Two qubits with XX coupling, and one mode with bond coupling

With Pauli matrices X, Y, Z and an untruncated oscillator a, in units of a's quantum,
H = 0.5Z₁ + Z₂ + 0.5X₁X₂ + a†a + X₁X₂(a + a†).
Bound the ground energy E from below, by sums of squares and by constraints on the ground state's moments.

Bounds are rounded outwards (lower ones down, upper ones up). Gaps and percentages come from the printed numbers, unless stated otherwise.

H is real and commutes with Z₁Z₂. A Ritz state with up to 10 quanta gives E ≤ −2.02521135, which is S ≈ 0.444 below the uncoupled level at −1.581. Dropping the square A†A with A = X₁X₂ + a leaves −1 + 0.5Z₁ + Z₂ + 0.5X₁X₂, so E ≥ −2.5812, a gap of 1.3 S.

Any other squares A†A may be dropped too, if what remains acts on the qubits alone. Letting A combine a, a† and qubit operators of the same symmetry gives −2.0701, closing 92% of that gap. Further terms in A, the best pair first, with the runners-up in brackets:
X₁X₂a and X₁X₂a†: −2.0358, 98% closed (in their place, the pair with Y₁Y₂a would reach about −2.0371 and that with Z₁a −2.0448).
Z₁a and Z₁a†: −2.0272, 99.6% closed (in their place, the pair with Z₂a would reach about −2.0272 and that with iX₁Y₂a −2.0272).

Pruned and rounded, such a certificate is H = R + Σ Qᵢⱼvᵢ†vⱼ, with Q positive semidefinite and given by its lower triangle:
v = (1, Z₁, Z₂, X₁X₂, a, a†, X₁X₂a, X₁X₂a†),
Q = [1.178; 0.269, 0.102; 0.481, 0.077, 0.242; 0.105, 0.035, 0.063, 0.063; −0.438, −0.087, −0.156, 0.017, 0.326; 0.377, 0.087, 0.156, 0.039, −0.148, 0.124; 0.507, 0.106, 0.189, −0.007, −0.145, 0.145, 0.37; 0.437, 0.106, 0.189, 0.068, −0.145, 0.145, 0.148, 0.18].
Expanding reproduces H's terms with oscillators, here up to adjoints:
X₁X₂a: 0.507 + 0.437 + 0.017 + 0.039 = 1
a†a: 0.326 + 0.124 + 0.37 + 0.18 = 1
a: −0.438 + 0.377 − 0.007 + 0.068 = 0
Z₁a: −0.087 + 0.087 = 0
Z₂a: −0.156 + 0.156 = 0
iX₁Y₂a: 0.189 − 0.189 = 0
iY₁X₂a: 0.106 − 0.106 = 0
a²: −0.148 + 0.148 = 0
X₁X₂a²: −0.145 + 0.145 = 0
X₁X₂a†a: −2·0.145 + 2·0.145 = 0
What remains is R = −1.889 − 0.038(Z₁ − Z₂) − 0.154Z₁Z₂, whose lowest eigenvalue gives E ≥ −2.043. This short version closes 97% of the first gap.

Allowing every A that is linear in the oscillator is the same as minimizing ⟨H⟩ over moments of degree 2 with all ⟨A†A⟩ ≥ 0, and gives −2.0272. An eigenstate also has ⟨[H, O]⟩ = 0, which that optimum violates. Of the most violated cases, these four gain most, with shares from unrounded bounds:
[H, Z₂a] = −iX₁Y₂ − Z₂a − iX₁Y₂a − 2i(X₁Y₂a² + X₁Y₂a†a) has the mean 0.033. Imposed alone, it closes 11% of what is left.
[H, Z₁a] = −iY₁X₂ − Z₁a − iY₁X₂a − 2i(Y₁X₂a² + Y₁X₂a†a) has the mean 0.033. Imposed alone, it closes 11% of what is left.
[H, X₁X₂a²] = −2a − 2X₁X₂a² + 2iX₁Y₂a² + iY₁X₂a² has the mean −0.055. Imposed alone, it closes 10% of what is left.
[H, Y₁Y₂a²] = 2Z₁Z₂a − iX₁Y₂a² − 2iY₁X₂a² − 2Y₁Y₂a² has the mean 0.055. Imposed alone, it closes 10% of what is left.
A ground state has ⟨O†[H, O]⟩ ≥ 0 as well, since O cannot lower its energy. One case limits the fourth moment:
O = a²: ⟨2X₁X₂a†²a + 2a†²a²⟩ ≤ 0.

In the table O runs over the products whose commutator fits the degree, and ⟨Oᵢ†[H, Oⱼ]⟩ is a positive matrix.
constraints | moments | lower bound | gap/S | time
degree 2: squares | 27 | −2.0272 | 0.0045 | 10 ms
and [H, O] | 27 | −2.02587 | 0.0015 | 20 ms
and O†[H, O] | 27 | −2.02587 | 0.0015 | 50 ms
degree 4: squares alone | 65 | −2.0272 | 0.0045 | 40 ms
and O†[H, O] for O = a² | 65 | −2.02547 | 5.8e-4 | 30 ms
and [H, O] | 65 | −2.02533 | 2.7e-4 | 40 ms
and O†[H, O] | 65 | −2.02521152* | 3.8e-7 | 90 ms
*Proved, but the solver was too inaccurate to tell whether these constraints give more.
Squares of degree 4 alone gain nothing, as their quartic terms cannot cancel. The solver's residuals are bounded with the ground state's ‖aᵏψ‖ ≤ 1, which follows from taking those powers for O. Maximizing ⟨H⟩ under the last row's constraints gives E ≤ −2.0252112 with no trial state.

With ⟨H⟩ held below the Ritz bound, the sixth row encloses these moments of the equal mixture of ground states:
moment | first row's optimum (uncertified) | proved
⟨Z₁⟩ | −0.658 | [−0.6575, −0.6570]
⟨Z₂⟩ | −0.658 | [−0.6575, −0.6572]
⟨X₁X₂⟩ | −0.667 | [−0.6772, −0.6765]
⟨X₁X₂a⟩ | −0.610 | [−0.6082, −0.6077]
⟨a²⟩ | 0.610 | [0.6077, 0.6082]
⟨a†a⟩ | 0.514 | [0.5147, 0.5156]